Testing the harmonic approximation for a sech-type well in two-dimensional hyperbolic space

(a) A particle in two-dimensional hyperbolic space of curvature −1 has H = −∇² + V with V = −20 sech²r − sech⁶r (ħ²/2m = 1), where r is the distance from a fixed point. E₀ is its lowest energy. Let C be the estimate of E₀ from the harmonic approximation at the minimum of V. Prove or refute the claim E₀ ≥ C.
(b) As in (a), with V = −20 sech²r − 6 sech⁶r.
(c) As in (a), with V = −20 sech²r − 16 sech⁶r.

Bounds are rounded outwards (lower ones down, upper ones up), and in the proof C is rounded towards E₀. Gaps and percentages come from the rounded numbers as printed.

(a) The ground state has no node, so work among radial states. Here ∇²ψ = ψ″ + ψ′ coth r, with weight sinh r. Put y = sech²r ∈ (0, 1], so that y′ = −2y tanh r, tanh²r = 1 − y and V = −20y − y³.

V is least at r = 0, where V ≈ −21 + 23r², a 2-dimensional oscillator. So C = −21 + 2√23 > −11.4084.

The state ψ = (sech r)^a has ⟨yⁿ⁺¹⟩/⟨yⁿ⟩ = (2a + 2n − 1)/(2a + 2n + 1), and kinetic energy 2a²/(2a + 1). So ⟨H⟩ = 2a²/(2a + 1) − 20(2a − 1)/(2a + 1) − (2a − 1)/(2a + 5), which has a minimum near a = 4.16, and a = 4 gives E₀ ≤ 32/9 − 140/9 − 7/13 = −163/13 < −12.5384. That is less than C, so the claim is false.

A valid lower bound. For real W(r), integrating ‖ψ′ + Wψ‖² by parts gives H = A†A + U, with A = d/dr + W and U = V + div W − W², where div W = W′ + W coth r. As A†A ≥ 0, E₀ ≥ inf U, and a number lies under U if the difference can be written with no negative term. With W = (a + by) tanh r, U = a − a² + (a² − 2ab + a − b − 20)y + (2ab − b² + 3b)y² + (b² − 1)y³, and inf U is largest near a = 4.02 and b = 0.203. For W = (161/40 + y/5) tanh r,
  div W = 161/40 + 153y/40 + 3y²/5 and W² = 25921/1600 − 4669y/320 − 157y²/100 − y³/25
  U = −19481/1600 − 507y/320 + 217y²/100 − 24y³/25
  U + 12553/1000 = (y − 5/8)²(20827/21600 − 24y/25) + (5/864)(y − 71/200)² ≥ 0
so E₀ ≥ −12553/1000 = −12.553.

So −12.5530 ≤ E₀ ≤ −12.5384, a gap of 0.17% of the zero-point energy (8.46). Numerically (uncertified) E₀ ≈ −12.54426. On the same scale the lower bound misses it by 0.10%, and the upper by 0.069%. C ≈ −11.40834 lies above the numerical E₀ by 13% of that scale.

(b) Put y = sech²r ∈ (0, 1], so that y′ = −2y tanh r, tanh²r = 1 − y and V = −20y − 6y³.

V is least at r = 0, where V ≈ −26 + 38r², a 2-dimensional oscillator. So C = −26 + 2√38 > −13.672.

The state ψ = (sech r)^a has ⟨yⁿ⁺¹⟩/⟨yⁿ⟩ = (2a + 2n − 1)/(2a + 2n + 1), and kinetic energy 2a²/(2a + 1). So ⟨H⟩ = 2a²/(2a + 1) − 20(2a − 1)/(2a + 1) − 6(2a − 1)/(2a + 5), which has a minimum near a = 4.97, and a = 5 gives E₀ ≤ 50/11 − 180/11 − 18/5 = −848/55 < −15.418. That is less than C, so the claim is false.

A valid lower bound. With W = a tanh r, U = a − a² + (a² + a − 20)y − 6y³, and inf U is largest near a = 4.62. For W = (9/2) tanh r,
  div W = 9/2 + 9y/2 and W² = 81/4 − 81y/4
  U = −63/4 + 19y/4 − 6y³
  U + 17 = 5/4 + 19y/4 − 6y³ = (1 − y)(5/4 + 6y + 6y²) ≥ 0
so E₀ ≥ −17.

So −17.000 ≤ E₀ ≤ −15.418, a gap of 15% of the zero-point energy (10.6). Numerically (uncertified) E₀ ≈ −15.4230. On the same scale the lower bound misses it by 15%, and the upper by 0.047%. C ≈ −13.6712 lies above the numerical E₀ by 17% of that scale.

(c) Put y = sech²r ∈ (0, 1], so that y′ = −2y tanh r, tanh²r = 1 − y and V = −20y − 16y³.

V is least at r = 0, where V ≈ −36 + 68r², a 2-dimensional oscillator. So C = −36 + 2√68 = 4√17 − 36 > −19.508.

The state ψ = (sech r)^a has ⟨yⁿ⁺¹⟩/⟨yⁿ⟩ = (2a + 2n − 1)/(2a + 2n + 1), and kinetic energy 2a²/(2a + 1). So ⟨H⟩ = 2a²/(2a + 1) − 20(2a − 1)/(2a + 1) − 16(2a − 1)/(2a + 5), which has a minimum near a = 6.52, and a = 7 gives E₀ ≤ 98/15 − 52/3 − 208/19 = −2066/95 < −21.747. That is less than C, so the claim is false.

A valid lower bound. With W = (a + by) tanh r, U = a − a² + (a² − 2ab + a − b − 20)y + (2ab − b² + 3b)y² + (b² − 16)y³, and inf U is largest near a = 4.58 and b = 2.51. For W = (457/100 + 63y/25) tanh r,
  div W = 457/100 + 41y/20 + 189y²/25 and W² = 208849/10000 + 21479y/10000 − 20853y²/1250 − 3969y³/625
  U = −163149/10000 − 200979y/10000 + 30303y²/1250 − 6031y³/625
  U + 873/40 = (y − 3/4)²(34053/3500 − 6031y/625) + (27/700)(y − 59/60)² ≥ 0
so E₀ ≥ −873/40 = −21.825.

So −21.825 ≤ E₀ ≤ −21.747, a gap of 0.55% of the zero-point energy (14.2). Numerically (uncertified) E₀ ≈ −21.7886. On the same scale the lower bound misses it by 0.26%, and the upper by 0.29%. C ≈ −19.5076 lies above the numerical E₀ by 16% of that scale.